Which of these steps are valid? Checking proposed lower bounds for the ⁶S° energy of Mn²⁰⁺

In Mn²⁰⁺, N = 5 electrons move around a fixed nucleus of charge Z = 25. In atomic units their nonrelativistic Hamiltonian is H = Σ h_i + Σ 1/r_ij, with h = −½∇² − Z/r and the second sum over the 10 pairs. We bound E, the lowest energy with total spin S = 5/2, orbital angular momentum L = 0 and odd parity, in the continuum and not just in a basis set. H conserves those and the z components of S and L, so we fix them all. States and levels of H always mean those of this sector. Working is shown rounded, but the final bounds have been verified in interval arithmetic from the exact integrals. Bounds on E are rounded outwards, and other bounds may be too. Some working uses unrounded values, so its last digits may not match, and a number printed as zero may only be small.

Shells and pairs
The levels of h are −Z²/2n², which is −312.5 for the K shell (1s) and −78.125 for the L shell (2s and 2p). Call everything orthogonal to them external, or X. There h ≥ −Z²/18 = −34.72. All the spins are parallel, so the K shell holds at most one electron. The lowest occupation of the shells is KL⁴, with a one-electron energy of −Z² = −625. Its only ⁶S° term comes from the configuration 1s 2s 2p³. Call it Φ. Here are the hydrogenic pair states, with the mean number of pairs that Φ has in each.
pair | number | ⟨r₁₂⟩ | ⟨1/r₁₂⟩
1s2s ³S | 1 | 0.2505 | 4.698
1s2p ³P° | 3 | 0.2153 | 5.643
2s2p ³P° | 3 | 0.3563 | 3.320
2p² ³P | 3 | 0.2888 | 4.102

The upper bound
Summed over the pairs, the repulsion is 4.698 + 3·5.643 + 3·3.320 + 3·4.102 = 43.89, so the hydrogenic state has the energy −581.11. With Z − q in place of Z in its orbitals, it has −(Z² − q²) + 1.756(Z − q). That is least at q = 0.878, and gives E ≤ −581.87. Hydrogenic orbitals with the separate charges 24.9 for 1s, 24.1 for 2s and 23.3 for 2p, made orthogonal in order of n, give E ≤ −582.37.

A valid lower bound to start from
Bazley's inequality says that 1/r₁₂ ≥ Π(Π r₁₂ Π)⁻¹Π for any projector Π on pair states. For each pair we may choose Π according to where the other electrons are, since that commutes with everything that acts on the pair. Take Π to project on the KL or LL pair states, whichever makes the number of K electrons 1, and Π = 0 if neither does. The resulting Hamiltonian conserves the occupation of the shells. With one K electron, each pair within the K and L shells keeps a repulsion of 1/⟨r₁₂⟩. All other pairs keep nothing.

Φ keeps a repulsion of 3.993 + 3·4.646 + 3·2.807 + 3·3.463 = 36.74, which gives an energy of −588.26. Each other occupation that occurs in the sector has a floor under its energy.
occupation | one-electron energy ≥ | lowest term | repulsion kept | floor
KL³X | −581.60 | 1s 2s 2p² ⁵P | 22.36 | −559.24
KL²X² | −538.19 | 1s 2s 2p ⁴P° | 11.45 | −526.75
Of the remaining occupations that symmetry doesn't rule out, KLX³ has the lowest floor, −490.80.
So −588.26 ≤ E ≤ −582.37. Here, as exercises, are some proposals for other steps that a proof might take. We set them knowing the answers, and any of them may be wrong on purpose. An operator inequality has to hold in every state, so one test function can refute it, but only an argument can confirm it.

Proposal 1
Sharpen Bazley's inequality for the KL and LL pairs of Φ, by letting a pair that leaves its shells attract with strength κ = 5.1. Those pairs now lose Δ = 7.15 of their repulsion, and the parts of ψ/r₁₂ that leave their shells have a total squared norm of σ² = 52.5. The Schur complement cuts the loss to 1/(1/Δ + κ/σ²) = 4.22. Since −559.24 − κ is still high enough, E ≥ −585.33.
Check: The inequality for each pair is right. But a state pays κ once for every pair whose removal leaves the same shells as removing one of those pairs from KL⁴. The lowest floor after paying is that of KL³X, which has four such pairs, and falls to −559.24 − 4·5.1 = −579.64. That is still above the claim, so the result is valid, though its reason was incomplete.

Proposal 2
Use Onsager's inequality, Σ 1/r_ij ≥ Σ (w∗σ)(r_i) − ½∫σ(w∗σ) − Nw(0)/2 for any charge σ, with w(r) = (1 − exp(−r/0.11))/r.
Check: This w is at most 1/r. The argument also needs the w-energy of the electrons minus σ to be nonnegative, so the Fourier transform of w must be nonnegative. Its transform is 4π/k² − 4π/(k² + 1/0.11²). So the step is valid. Its last term costs 5·9.09/2 = 22.7, where the whole repulsion of Φ is 43.9.

Proposal 3
For the pair state ψ = 1s2s ³S, use 1/r₁₂ ≥ w|ψ⟩⟨ψ| with w = 1/√(⟨r₁⟩² + ⟨r₂⟩²), from the orbitals' mean radii.
Check: Here w = 1/√(0.06000² + 0.2400²) = 4.04. The sharpest test is the function f = r₁₂ψ, for which the left side is ⟨f|1/r₁₂|f⟩ = ⟨r₁₂⟩ = 0.250 and the right side is w⟨r₁₂⟩² = 0.254. So the step is false. The most that ψ can keep this way is 1/0.2505 = 3.99.

Proposal 4
Keep part of the repulsion in all the other pair states too. With ψ = 2s2p ³P°, V = 1/r₁₂ and Q = 1 − |ψ⟩⟨ψ|, use V ≥ 2.26|ψ⟩⟨ψ| + 0.4QVQ.
Check: Bazley's loss Δ = 3.320 − 1/0.3563 = 0.513 is a Schur complement: it is what the coupling QVψ costs when all of QVQ is there to resist it. With only 0.6 of QVQ left, the cost is Δ/0.6 = 0.855, and it is reached by f = [1 + c(r₁₂ − ⟨r₁₂⟩)]ψ with c = 1/(0.6⟨r₁₂⟩) = 4.68. So ψ can keep up to 2.465, and the step is valid.

Proposal 5
Turn a pair term into a one-electron term. If there are n 2p electrons, the number of pairs among them is at least 2n − 3.
Check: There are n(n − 1)/2 pairs. In Φ that is 3, against 3. Completing the square for any real n would need the constant 2.5²/2 = 3.125. But n is a whole number, and 2n − n(n − 1)/2 is then at most 3, which it reaches at n = 2. So the step is valid.

Proposal 6
Raise the floor under external d electrons. Count the d orbitals χ with radial part r² exp(−10r) along with the K and L shells. Then every d orbital orthogonal to all of these has ⟨h⟩ ≥ −22.2.
Check: χ has the weight 0.944 in 3d, at −34.7, and 0.032 in 4d, at −19.5. The combination of those two that is orthogonal to χ has ⟨h⟩ = −(0.032·34.7 + 0.944·19.5)/0.976 = −20.0. In the other direction, an orbital orthogonal to χ has a weight of at most 1 − 0.944 in 3d, and the rest is at −19.5 or above. So ⟨h⟩ ≥ −20.4 is valid, and so is the step.

Proposal 7
Carry our bound over to the same term of K¹⁴⁺ by scaling, which gives −588.26·(19/25)² = −339.78.
Check: With lengths in units of 1/Z, H/Z² is a fixed one-electron operator plus 1/Z times the repulsion. So E/Z² can only fall as Z rises, and a lower bound on it carries over to smaller charges only. A trial state for K¹⁴⁺, with the charges 18.9 for 1s, 18.1 for 2s and 17.3 for 2p, made orthogonal in order of n, has the energy −328.91. So the step is valid, and leaves a window of 10.87.